Temple's inequality for Rydberg atoms with blockade on an open chain of four sites

The bonds ⟨ij⟩ are 1–2, 2–3, 3–4. Each atom is 0 or 1 (excited, at energy δ), and bonded atoms are never both excited. Each allowed flip has amplitude −g. Enclose the lowest eigenvalue E₀ for
  (a) g = 1; δ = 0
  (b) g = 3 on sites 1, 4 and 2 elsewhere; δ = 4 on sites 1, 4 and 2 elsewhere

Bounds on energies and overlaps are rounded outwards (lower ones down, upper ones up). Percentages come from the rounded numbers as printed.

(a) No off-diagonal element is positive, so by Perron–Frobenius some ground state is nonnegative and has every symmetry. Up to the site permutation (1 4)(2 3), the amplitudes (with their weights) are ψ₁ on 0000 (1), ψ₂ on 1000 (2), ψ₃ on 0100 (2), ψ₄ on 1010 (2), ψ₅ on 1001 (1). The weight w counts the configurations that share an amplitude. H is symmetric for the squared norm Σ wψ², and ⟨H⟩ = Σ wψ(Hψ)/Σ wψ². On the amplitudes, H acts as
  (Hψ)₁ = −2ψ₂ − 2ψ₃
  (Hψ)₂ = −ψ₁ − ψ₄ − ψ₅
  (Hψ)₃ = −ψ₁ − ψ₄
  (Hψ)₄ = −ψ₂ − ψ₃
  (Hψ)₅ = −2ψ₂

Delete row and column 2. What is left maps (1, 1, 1, 1) to (−2, −2, −1, 0), so none of its levels is below the smallest entry-by-entry ratio of the second vector to the first (Barta). By interlacing, the second level of these equations is at least β = −2. Then ⟨(H − E₀)(H − β)⟩ ≥ 0 gives E₀ ≥ ⟨H⟩ − σ²/(β − ⟨H⟩), for a state of variance σ² with ⟨H⟩ < β (Temple), while E₀ ≤ ⟨H⟩.

ψ = (4, 3, 2, 2, 2) has Hψ = (−10, −8, −6, −5, −6), and
  ⟨ψ|ψ⟩ = 16 + 18 + 8 + 8 + 4 = 54
  ⟨ψ|Hψ⟩ = −40 − 48 − 24 − 20 − 12 = −144
  ⟨Hψ|Hψ⟩ = 100 + 128 + 72 + 50 + 36 = 386
So ⟨H⟩ = −144/54 = −8/3 ≤ −2.6666 and σ² = 386/54 − (144/54)² ≈ 0.0370. In terms of the three sums, Temple's bound is (β⟨ψ|Hψ⟩ − ⟨Hψ|Hψ⟩)/(β⟨ψ|ψ⟩ − ⟨ψ|Hψ⟩), so E₀ ≥ [−2·(−144) − 386]/[−2·54 + 144] = −49/18 ≥ −2.7223.

ψ = (14, 11, 8, 7, 8) has Hψ = (−38, −29, −21, −19, −22), and
  ⟨ψ|ψ⟩ = 196 + 242 + 128 + 98 + 64 = 728
  ⟨ψ|Hψ⟩ = −532 − 638 − 336 − 266 − 176 = −1948
  ⟨Hψ|Hψ⟩ = 1444 + 1682 + 882 + 722 + 484 = 5214
So ⟨H⟩ = −1948/728 = −487/182 ≤ −2.6758 and σ² = 5214/728 − (1948/728)² ≈ 0.0021. Then E₀ ≥ [−2·(−1948) − 5214]/[−2·728 + 1948] = −659/246 ≥ −2.6789. This state's squared overlap with the ground state is at least (β − ⟨H⟩)/(β − E₀) (Eckart), and so by the lower bound at least 0.995.

Hence −2.6789 ≤ E₀ ≤ −2.6758, a gap of 0.12% of the trial energy's depth below the best unsymmetrized configuration (at 0). Numerically (uncertified) E₀ ≈ −2.67624, so the lower bound has 86% of the slack.

(b) Now
  (Hψ)₁ = −6ψ₂ − 4ψ₃
  (Hψ)₂ = −3ψ₁ + 4ψ₂ − 2ψ₄ − 3ψ₅
  (Hψ)₃ = −2ψ₁ + 2ψ₃ − 3ψ₄
  (Hψ)₄ = −2ψ₂ − 3ψ₃ + 6ψ₄
  (Hψ)₅ = −6ψ₂ + 8ψ₅

Delete row and column 1. What is left maps (4, 5, 4, 3) to (−1, −2, 1, 0), so β = −2/5.

ψ = (4, 2, 2, 1, 1) has Hψ = (−20, −9, −7, −4, −4), and
  ⟨ψ|ψ⟩ = 16 + 8 + 8 + 2 + 1 = 35
  ⟨ψ|Hψ⟩ = −80 − 36 − 28 − 8 − 4 = −156
  ⟨Hψ|Hψ⟩ = 400 + 162 + 98 + 32 + 16 = 708
So ⟨H⟩ = −156/35 ≤ −4.4571 and σ² = 708/35 − (156/35)² ≈ 0.3624. Then E₀ ≥ [−(2/5)·(−156) − 708]/[−(2/5)·35 + 156] = −1614/355 ≥ −4.5465.

ψ = (15, 7, 6, 3, 3) has Hψ = (−66, −32, −27, −14, −18), and
  ⟨ψ|ψ⟩ = 225 + 98 + 72 + 18 + 9 = 422
  ⟨ψ|Hψ⟩ = −990 − 448 − 324 − 84 − 54 = −1900
  ⟨Hψ|Hψ⟩ = 4356 + 2048 + 1458 + 392 + 324 = 8578
So ⟨H⟩ = −1900/422 = −950/211 ≤ −4.5023 and σ² = 8578/422 − (1900/422)² ≈ 0.0557. Then E₀ ≥ [−(2/5)·(−1900) − 8578]/[−(2/5)·422 + 1900] ≥ −4.5160. This state's squared overlap with the ground state is at least 0.996.

Hence −4.5160 ≤ E₀ ≤ −4.5023, a gap of 0.30% of the trial energy's depth below the best unsymmetrized configuration (at 0). Numerically E₀ ≈ −4.5081, so the lower bound has 58% of the slack.